Completing the square for HeH₄⁵⁺ as a bow tie

Nucleus 1 (charge 2) is at (0,0,0); nuclei 2,3 (charge 1) are at height z = 2, 1 from the z axis, at azimuths 0° and 180°; nuclei 4,5 (charge 1) are at height z = −2, 1 from the z axis, at azimuths 0° and 180°. They are held fixed. An electron in ℝ³, at distances r₁, …, r₅ from them, has H = −½Δ − 2/r₁ − 1/r₂ − 1/r₃ − 1/r₄ − 1/r₅ in atomic units. We bound its ground energy E from below by an inequality that holds point by point.

Bounds are rounded outwards (lower ones down, upper ones up), and the proved floor on W also leaves a small margin. Gaps, and the percentages of them closed, come from the printed numbers.

For any real vector field F, ‖∇ψ + Fψ‖² ≥ 0 shows that E is at least the infimum of W = V + ½div F − ½|F|², V being H's potential. With unit vectors uᵢ pointing away from the nuclei, div uᵢ = 2/rᵢ. So F = 2u₁ + u₂ + u₃ + u₄ + u₅ cancels V exactly, but reaches |F| = 6 far away and proves only E ≥ −18.

The point group D₂h makes the sites within {2–5} equivalent. The distances are
site | to 1 | to 2 | to 3 | to 4 | to 5
1 | 0 | 2.24 | 2.24 | 2.24 | 2.24
2 | 2.24 | 0 | 2 | 4 | 4.47

Keep those cusps but let F = Σ fᵢuᵢ weaken with tᵢ = rᵢ/(rᵢ + 2.5). Then V + ½div F = Σ [(fᵢ − Zᵢ)/rᵢ + ½uᵢ·∇fᵢ], Zᵢ being the charges. Tuning the coefficients, and then searching among round ones nearby, gives
f₁ = 2 − 0.4t₁ + 5.9t₁² + 5.5t₁(t₂+t₃+t₄+t₅),
f₂ = 1 − 4t₂ − 6t₂² + 2.3t₂t₁ + 0.3t₂t₃ + 0.3t₂t₄ − 0.6t₂t₅,
and the others by symmetry. Far away every t is 1, so Σ fᵢ = 29.5 + 4×(−6.7) = 2.7 and W = −3.645. At some nearer points, in floating point, with W from the two rounded columns before it:
point | all tᵢ | all fᵢ | V + ½div F | ½F² | W
midway 2–3 | 0.44 0.29 0.29 0.62 0.62 | 7.43 −0.37 −0.37 −3.12 −3.12 | −2.694 | 0.955 | −3.649
midway 1–2 | 0.31 0.31 0.42 0.55 0.57 | 5.58 −0.61 −1.46 −2.61 −2.79 | −2.495 | 1.083 | −3.578
midway 2–4 | 0.29 0.44 0.53 0.44 0.53 | 5.43 −1.68 −2.45 −1.68 −2.45 | −1.896 | 1.932 | −3.828
2.5 beyond 2, seen from the centroid | 0.65 0.50 0.61 0.72 0.74 | 13.48 −1.77 −2.75 −3.87 −4.02 | −1.186 | 1.219 | −2.405
At a nucleus W stays finite, but can depend on the direction of approach: −3.87 at 1 and −3.35 ± 0.44 at 2. The lowest value that a search finds is −3.8795, at the distances 0.62, 1.9, 1.9, 2.6, 2.6 from the nuclei. Points prove nothing between them, so interval arithmetic covers space, up to symmetry, with about 1000000 boxes, and proves W ≥ −3.881 in all of them and beyond. Hence E ≥ −3.881.

W is concave in the coefficients, so tuning them is a convex problem. The proved floors below come from unrounded coefficients, tuned with a penalty on their size and a margin far away to spare boxes; the last column is the optimum without those, on sample points and uncertified. If ten million boxes give no proof, the penalty is raised, and the table counts only the last try. Gaps are measured from the top of −3.802 ≤ E ≤ −3.786, which 18 Sturmian shells give in 3.0 s.
terms in fᵢ | coefficients | E ≥ | gap/(−E) | boxes | time | optimum
tᵢ | 2 | −4.89 | 29% | 2000 | 0.4 s | −4.85
up to tᵢ² | 4 | −4.54 | 20% | 10000 | 0.3 s | −4.52
up to tᵢ⁴ | 8 | −3.91 | 3.3% | 6000000 | 7.1 s | −3.88
up to tᵢ², tᵢtⱼ | 9 | −3.852 | 1.7% | 5000000 | 16 s | −3.850
up to tᵢ³, tᵢtⱼ | 11 | −3.842 | 1.5% | 9000000 | 26 s | −3.839
up to tᵢ⁴, tᵢtⱼ, tᵢ²tⱼ, tᵢtⱼ² | 23 | −3.815 | 0.77% | 2000000 | 7.3 s | −3.800

From the optimum −4.52, two more powers of tᵢ close 87% of the gap, and the products tᵢtⱼ instead close 91%. Leaving out one product and its symmetric partners lowers the optimum −3.850 to −3.906 for t₁t₂ (2.24 apart) and −3.863 for t₂t₃ (2 apart), but widens the fourth row's optimal gap by under a fifth for t₂t₄ (4 apart) or t₂t₅ (4.47 apart).